Ground-state bootstrap of a triangle of quartic oscillators with a tail

On the whole of ℝ⁴, with ħ = 1, H = ½(p_x² + p_y² + p_z² + p_w²) + V and
  V = 0.5(x² + y² + z² + w²) + 0.1(x⁴ + y⁴ + z⁴ + w⁴) + (xy + xz + yz + zw).
Bound the ground energy E₀ on both sides.

Bounds, including derived ones, are rounded outwards (lower ones down, upper ones up). Widths and growth factors come from the printed numbers, and keep two significant digits.

Expanded, V = 0.1x⁴ + 0.1y⁴ + 0.1z⁴ + 0.1w⁴ + 0.5x² + xy + xz + 0.5y² + yz + 0.5z² + zw + 0.5w². The ground state is invariant under (x, y, z, w) → (−x, −y, −z, −w) and (x, y) → (y, x). The partial derivatives of V are
  V_x = 0.4x³ + x + y + z
  V_y = 0.4y³ + x + y + z
  V_z = 0.4z³ + x + y + z + w
  V_w = 0.4w³ + z + w
Stationarity, ⟨[H, O]⟩ = 0, gives
  O = xp_x: ⟨p_x²⟩ = 0.4⟨x⁴⟩ + ⟨x²⟩ + ⟨xy⟩ + ⟨xz⟩
  O = zp_z: ⟨p_z²⟩ = 0.4⟨z⁴⟩ + ⟨xz⟩ + ⟨yz⟩ + ⟨z²⟩ + ⟨zw⟩
  O = wp_w: ⟨p_w²⟩ = 0.4⟨w⁴⟩ + ⟨zw⟩ + ⟨w²⟩
  O = xp_z − zp_x: −0.4⟨x³z⟩ + 0.4⟨xz³⟩ + ⟨x²⟩ + ⟨xy⟩ + ⟨xw⟩ − ⟨yz⟩ − ⟨z²⟩ = 0
  O = xp_w − wp_x: −0.4⟨x³w⟩ + 0.4⟨xw³⟩ + ⟨xz⟩ − ⟨yw⟩ − ⟨zw⟩ = 0
  O = yp_z − zp_y: −0.4⟨y³z⟩ + 0.4⟨yz³⟩ + ⟨xy⟩ − ⟨xz⟩ + ⟨y²⟩ + ⟨yw⟩ − ⟨z²⟩ = 0
So E₀ = ⟨ε⟩, with ε = 0.3x⁴ + 0.3y⁴ + 0.3z⁴ + 0.3w⁴ + x² + 2xy + 2xz + y² + 2yz + z² + 2zw + w².

Every state has ⟨O†O⟩ ≥ 0, and the ground state also has ⟨O†[H, O]⟩ ≥ 0, as O cannot lower its energy. For O = ∂_x + W, with a polynomial W, these are ⟨P⟩ ≥ 0 and ⟨N⟩ ≥ 0, where
  P = xV_x + W² − W_x, N = ½V_xx − 2WV_x + 0.5|∇W|², and likewise in the other variables.

From above:
  O = ∂_x + 1.56x + 0.03y + 0.099z + 0.004w: N₁ = −1.248x⁴ − 0.024x³y − 0.0792x³z − 0.0032x³w − 2.52x² − 3.18xy − 3.318xz − 0.008xw − 0.06y² − 0.258yz − 0.008yw − 0.198z² − 0.008zw + 1.7221585
  O = ∂_y + 0.03x + 1.56y + 0.099z + 0.004w: N₂ = −0.024xy³ − 1.248y⁴ − 0.0792y³z − 0.0032y³w − 0.06x² − 3.18xy − 0.258xz − 0.008xw − 2.52y² − 3.318yz − 0.008yw − 0.198z² − 0.008zw + 1.7221585
  O = ∂_z + 0.099x + 0.099y + 1.79z + 0.143w: N₃ = −0.0792xz³ − 0.0792yz³ − 1.432z⁴ − 0.1144z³w − 0.198x² − 0.396xy − 3.778xz − 0.484xw − 0.198y² − 3.778yz − 0.484yw − 2.98z² − 3.866zw − 0.286w² + 2.1220755
  O = ∂_w + 0.004x + 0.004y + 0.143z + 1.57w: N₄ = −0.0032xw³ − 0.0032yw³ − 0.1144zw³ − 1.256w⁴ − 0.008xz − 0.008xw − 0.008yz − 0.008yw − 0.286z² − 3.426zw − 2.54w² + 1.7426905
  −ε − 0.31N₁ − 0.31N₂ − 0.25N₃ − 0.32N₄ = 0.08688x⁴ + 0.00744x³y + 0.024552x³z + 0.000992x³w + 0.00744xy³ + 0.0198xz³ + 0.001024xw³ + 0.08688y⁴ + 0.024552y³z + 0.000992y³w + 0.0198yz³ + 0.001024yw³ + 0.058z⁴ + 0.0286z³w + 0.036608zw³ + 0.10192w⁴ − 0.1507x² + 0.0706xy + 0.05562xz + 0.12852xw − 0.1507y² + 0.05562yz + 0.12852yw − 0.04072z² + 0.06778zw − 0.1157w² − 2.155918105
This is −2.56 plus a sum of squares, whose exact Gram matrix has size 11.
Hence E₀ ≤ 2.56.

Give weight 1 to x, y, z and w and weight 2 to each momentum. Both conditions, for all O up to a total weight, and stationarity, for products of two such O, form a semidefinite program in the moments. Its least and greatest ⟨H⟩ bound E₀, and its duals are checked exactly. The width between the bounds is relative to the zero-point energy, E₀ − min V ≈ 2.30.

constraints | free moments | lower | upper | width | seconds
⟨V⟩ with position moments only | 29 | −0.3860 | none | — | 0.06
weight 2, without ⟨O†[H, O]⟩ ≥ 0 | 26 | 1.49 | none | — | 0.08
weight 2 (19 operators) | 26 | 1.49 | 2.34 | 0.37 | 0.1
weight 3 (55 operators) | 88 | 1.9127 | 1.974 | 0.027 | 1
weight 4 (140 operators) | 228 | 1.917394 | 1.9187 | 5.7×10⁻⁴ | 18

Trial states give E₀ ≤ 2.24 (Hartree product) and E₀ ≤ 1.917448 (15 oscillator states a variable). The bootstrap's upper bound passes the first at weight 3.

With constraints left out at weight 3, each bound's distance from the opposite end of the best interval, [1.917394, 1.917448], grows by the factor in brackets:

restriction | lower | upper
momenta appear in no product | 1.9083 (×1.9) | 2.18 (×4.6)
⟨O†O⟩ only without momenta | 0.90 (×210) | 2.20 (×5.0)
no O of weight 3 acts on x or y | 1.76 (×33) | 2.18 (×4.6)
no O of weight 3 acts on z | 1.79 (×27) | 2.05 (×2.3)
no O of weight 3 acts on w | 1.845 (×15) | 2.03 (×2.0)

The same constraints bound other means. The further columns are uncertified.

mean of | certified at weight 3 | a loose optimum at weight 2, without ⟨O†[H, O]⟩ ≥ 0 | Hartree product state
x² | [0.527, 0.575] | 0.8244 | 0.42
z² | [0.66, 0.88] | 1.57 | 0.47
w² | [0.529, 0.628] | 1.02 | 0.44
xy | [−0.118, −0.061] | −0.033 | 0.011
zw | [−0.42, −0.26] | −0.92 | −0.046
yw | [0.088, 0.153] | 0.37 | 0.019
x⁴ | [0.810, 0.901] | 0.6814 | 0.51
p_x² | [0.574, 0.592] | 0.49 | 0.61

The loose optimum has ⟨x⁴⟩/⟨x²⟩² = 1.00, while the true ratio is in [2.44, 3.25]. The covariance of x and y is in [−0.118, −0.061], so they are anticorrelated. The variance of w is at least 0.529, so the dipole sum rule makes its polarizability at least 4 × 0.529² ≥ 1.119.